Freezing one spin at a time: a lower bound for a 16-site piece of the square lattice in the attractive Hubbard model

The sites, with one orbital each, lie on a square grid:

 1   2   3   4
 5       6   7   8
 9  10      11  12
    13  14  15  16

The 19 nearest-neighbour bonds are 1–2–3–4, 6–7–8, 9–10, 11–12, 13–14–15–16, 1–5, 3–6, 4–7, 5–9, 7–11, 8–12, 10–13, 11–15 and 12–16. The Hamiltonian is H = −Σ tᵢⱼhᵢⱼ + U Σ nᵢ↑nᵢ↓, where hᵢⱼ = Σσ (c†ᵢσ cⱼσ + h.c.) hops along a bond. The hopping tᵢⱼ is −0.3 on the diagonals 2–5, 2–6, 3–7, 4–6, 4–8, 5–10, 6–10, 6–11, 7–12, 8–11, 9–13, 10–14, 11–14, 11–16 and 12–15, and 1 on the other bonds, with U = −2.

We bound E₀, the lowest energy of this finite lattice model with 14 electrons, from below using only 16×16 matrices.

Bounds are rounded outwards (lower ones down, upper ones up), unless marked “about”. Gaps and percentages come from the printed numbers.

The one-electron levels are −2.115, −1.849, −1.624, −1.486, −1.254, −0.973, −0.808, −0.603, −0.089, 0.132, 0.330, 1.111, 1.413, 2.207, 2.323 and 3.286, so 14 free electrons close a shell below a gap of 0.205. Minimizing the one-body part and the interaction separately gives about −34.22. From above, the best determinant found gives −26.772 and a matrix-product state of bond dimension 200 gives E₀ ≤ −27.703, a correlation energy of 0.931.

Every multiplet has a state with seven electrons of each spin. Write H = H↑ + H↓, where H↑ has the up spins' one-body terms and half of the interaction. The down electrons don't move in H↑ (a Falicov–Kimball model), so its minimum is found by freezing them on seven sites, lowering those by 1, and filling the lowest seven levels. H↓ has the same minimum. There are 11,440 patterns, and all were bounded in interval arithmetic in 0.7 s. These are the lowest eight and the highest two. A bond is cut if just one of its ends holds a frozen electron.

frozen on | equivalent patterns | nearest-neighbour bonds cut | moving electrons there | energy ≥
{1, 3, 7, 9, 12, 13, 15} | 1 | 19 | 4.97 | −14.2804
{3, 5, 7, 10, 11, 12, 14} | 1 | 15 | 4.73 | −14.2579
{3, 5, 7, 10, 11, 12, 15} | 1 | 14 | 4.69 | −14.2387
{3, 5, 7, 10, 12, 14, 15} | 1 | 17 | 4.76 | −14.2257
{3, 5, 7, 8, 10, 11, 14} | 1 | 14 | 4.69 | −14.2194
{3, 5, 7, 10, 12, 13, 15} | 1 | 17 | 4.78 | −14.2190
{2, 5, 7, 10, 11, 12, 14} | 1 | 14 | 4.68 | −14.2158
{2, 5, 7, 10, 11, 12, 15} | 1 | 13 | 4.65 | −14.2071
{2, 3, 4, 6, 8, 12, 16} | 1 | 6 | 3.93 | −13.4060
{1, 2, 3, 4, 8, 12, 16} | 1 | 6 | 3.82 | −13.4042

With {1, 3, 7, 9, 12, 13, 15} frozen, the filled levels are −2.682, −2.429, −2.219, −2.098, −1.874, −1.620 and −1.358, and the next is −0.807. No pattern cuts more than its 19 bonds. Before rounding, the filled levels add up to the table's first energy, so E₀ ≥ 2×(−14.2804) = −28.5608. That closes 87% of the distance from −34.22 to the upper bound and leaves 92% of the correlation energy.

Nothing yet makes the frozen and the moving electrons share one density, as the two spins do at Sᶻ = 0 in any multiplet. Adding Σ wᵢ(nᵢ↑ − nᵢ↓) to H↑ and subtracting it from H↓ leaves H unchanged, and keeps the halves mirror images. A moving electron now pays wᵢ and a frozen one −wᵢ. The table gives densities per spin and site for the pattern above, each rounded on its own, and tuned values of w, with w₁ = 0.

site | frozen | moving | trial state | w
1 | 1 | 0.72 | 0.33 | 0
2 | 0 | 0.25 | 0.41 | 0.01
3 | 1 | 0.70 | 0.48 | −0.02
4 | 0 | 0.17 | 0.21 | 0.23
5 | 0 | 0.26 | 0.55 | −0.05
6 | 0 | 0.15 | 0.33 | 0.16
7 | 1 | 0.71 | 0.57 | −0.02
8 | 0 | 0.22 | 0.41 | 0.17
9 | 1 | 0.72 | 0.36 | 0.05
10 | 0 | 0.32 | 0.62 | 0.14
11 | 0 | 0.20 | 0.56 | −0.06
12 | 1 | 0.71 | 0.56 | 0.03
13 | 1 | 0.71 | 0.40 | 0.07
14 | 0 | 0.24 | 0.48 | 0.03
15 | 1 | 0.70 | 0.48 | 0.01
16 | 0 | 0.22 | 0.26 | 0.24

lowest patterns now | bonds cut | filled levels' sum ≥ | Σw over the pattern | energy ≥
{4, 5, 7, 8, 10, 14, 16} | 12 | −13.4025 | 0.74 | −14.1425
{2, 4, 5, 8, 10, 11, 14} | 15 | −13.6723 | 0.47 | −14.1423
{1, 3, 7, 9, 12, 13, 15} | 19 | −14.0217 | 0.12 | −14.1417
{2, 4, 5, 8, 10, 14, 16} | 14 | −13.3704 | 0.77 | −14.1404
{2, 4, 5, 6, 8, 10, 15} | 15 | −13.4702 | 0.67 | −14.1402
{3, 7, 8, 10, 11, 12, 14} | 11 | −13.8700 | 0.27 | −14.1400

So E₀ ≥ 2×(−14.1425) = −28.2850, and the gap shrinks by 32%, to 63% of the correlation energy. For other U and electron numbers N the same steps give:

U | N | a lowest pattern at w = 0 | bonds cut | E₀ ≥ | with tuned w | E₀ ≤ (determinant)
−4 | 14 | {1, 3, 7, 9, 12, 13, 15} | 19 | −39.288 | −38.802 | −36.131
0.5 | 14 | {1, 2, 4, 6, 9, 13, 16} | 12 | −19.010 | −18.775 | −18.649
2 | 14 | {1, 2, 4, 6, 9, 13, 16} | 12 | −16.273 | −15.641 | −14.071
4 | 14 | {1, 2, 4, 6, 9, 13, 16} | 12 | −13.971 | −13.224 | −9.851
8 | 14 | {1, 2, 8, 9, 10, 13, 14} | 6 | −11.642 | −11.036 | −7.112
16 | 14 | {1, 2, 5, 9, 10, 13, 14} | 2 | −10.723 | −9.871 | −6.095
−2 | 8 | {3, 5, 7, 15} | 12 | −17.912 | −17.533 | −16.528
−2 | 10 | {3, 5, 7, 12, 15} | 15 | −21.797 | −21.411 | −20.200
−2 | 12 | {3, 5, 7, 10, 12, 15} | 17 | −25.564 | −24.993 | −23.752
−2 | 16 | {1, 3, 7, 9, 11, 12, 13, 15} | 16 | −31.340 | −31.207 | −29.634
−2 | 18 | {2, 4, 5, 6, 8, 10, 11, 14, 16} | 19 | −33.813 | −33.506 | −32.025
−2 | 20 | {2, 4, 5, 6, 8, 10, 11, 12, 13, 15} | 15 | −35.722 | −35.389 | −34.143